Two bosons and an impurity in a one-dimensional trap

Two identical bosons A of mass 3 and an atom B of mass 1 move on a continuous line, each in a harmonic trap with ħ = ω = 1. Pairs repel by gδ(x − x′), with g(AA) = 0.5 and g(AB) = 2. E is the third level of odd parity of the internal motion, without the centre of mass's ½.

Bounds are rounded outwards (lower ones down, upper ones up). Gaps come from the printed numbers.

In mass-scaled coordinates this is a plane oscillator, where a pair of reduced mass μ makes a δ line of strength γ = g√μ: 0.5√(3/2) = 0.61237 for AA and 2√(3/4) = 1.7321 for AB. Each ordering fills a wedge of angle φ, with cos²φ = (3/2) × (3/4)/3² = 1/8 (69.295°) for AAB and cos²φ = (3/4) × (3/4)/1² = 9/16 (41.410°) for ABA. Free levels are 2, 4, 4, 6, 6, 6, 8, 8, …, and hard cores on all three pairs give 1 + 360°/69.295° in AAB, so 4 ≤ E ≤ 6.196.

In the free states with (3, 0) and (1, 2) quanta along and across AA, √π V = 0.61237 × [[1, 0], [0, 1/2]] + 2 × 1.7321 × [[0.1455, −0.1302], [−0.1302, 0.4521]] ≈ [[1.116, −0.451], [−0.451, 1.872]], with eigenvalues 0.906 and 2.082, so first order estimates 4 + 2.082/√π = 5.175.

Weinstein weakens each line by letting it act on only n Hermite modes. With G their free resolvent, each negative eigenvalue of 1/γ + G(ε) is a level lifted above ε. Take ε = 4.41 and the mode x exp(−x²/2), which leaves 2.91 for the motion across. On one line G = Γ(−1.205)/2Γ(−0.705) = −0.5483. Between lines whose directions differ by θ, √π G = Σⱼ C(2j, j) 4⁻ʲ cos²ʲ⁻¹θ (cos²θ − 2j sin²θ)/(2j + 2 − ε):
AA and AB, θ = 69.295°: √(1/8) × [−1/2.41 + (13/16)/0.41 − (81/512)/1.59 − (205/8192)/3.59 − 0.00367/5.59 + …], so the whole series gives G = 0.2911
AB and the other AB, θ = 180° − 41.410°: −√(9/16) × [−1/2.41 + (5/32)/0.41 − (513/2048)/1.59 − 0.204/3.59 − 0.143/5.59 + …], so G = 0.1265.
On AA and the normalized sum of the AB modes (whose coupling to AA gains √2), 1/γ + G = [[1.6330 − 0.5483, 0.4117], [0.4117, 0.5774 − 0.5483 + 0.1265]], with eigenvalues −0.00058 and 1.24. Of three free levels under 4.41, two can stay, so E ≥ 4.41. At 4.46, [[1.170, 0.352], [0.352, 0.257]] lifts zero of three, too few.

Rayleigh–Ritz with polynomials in each wedge's polar coordinates gives upper bounds. Gaps are relative to the shift from 4, about 0.733.
n | trial functions | lower | upper | gap | time
1 | hard cores | 4.41 | 6.20 | 244% | 60 ms
2 | 12 | 4.73 | 5.02 | 40% | 80 ms
4 | 40 | 4.73288 | 4.73304 | 0.022% | 0.096 s
8 | 84 | 4.73289865 | 4.73289924 | 8.0×10⁻⁵% | 0.13 s
So 4.73289865 ≤ E ≤ 4.73289924. Eight modes give 4.517 without AA (whose trial ⟨V⟩ is 0.199) and 4.274 without AB (whose trial ⟨V⟩ is 0.261).

The same methods enclose the other low levels of this symmetry.
level | free | bounds (lower at n = 8) | all cores hard
lowest | 2 | [2.442024, 2.442031] | 1 + 180°/69.295° ≈ 3.598 in AAB
second | 4 | [4.388027, 4.388043] | 3 + 180°/69.295° ≈ 5.598 in AAB
fourth | 6 | [6.351393, 6.351423] | 5 + 180°/69.295° ≈ 7.598 in AAB
fifth | 6 | [6.683001, 6.683004] | 3 + 360°/69.295° ≈ 8.195 in AAB
sixth | 6 | [6.917347, 6.917349] | 1 + 540°/69.295° ≈ 8.793 in AAB

Scaling all couplings:
g(AA), g(AB) | lower at n = 16 | upper
0.05, 0.2 | 4.1110623 | 4.1110624
0.25, 1 | 4.4518728 | 4.4518729
1, 4 | 5.0796355 | 5.0796358
5, 20 | 5.8336863 | 5.8336867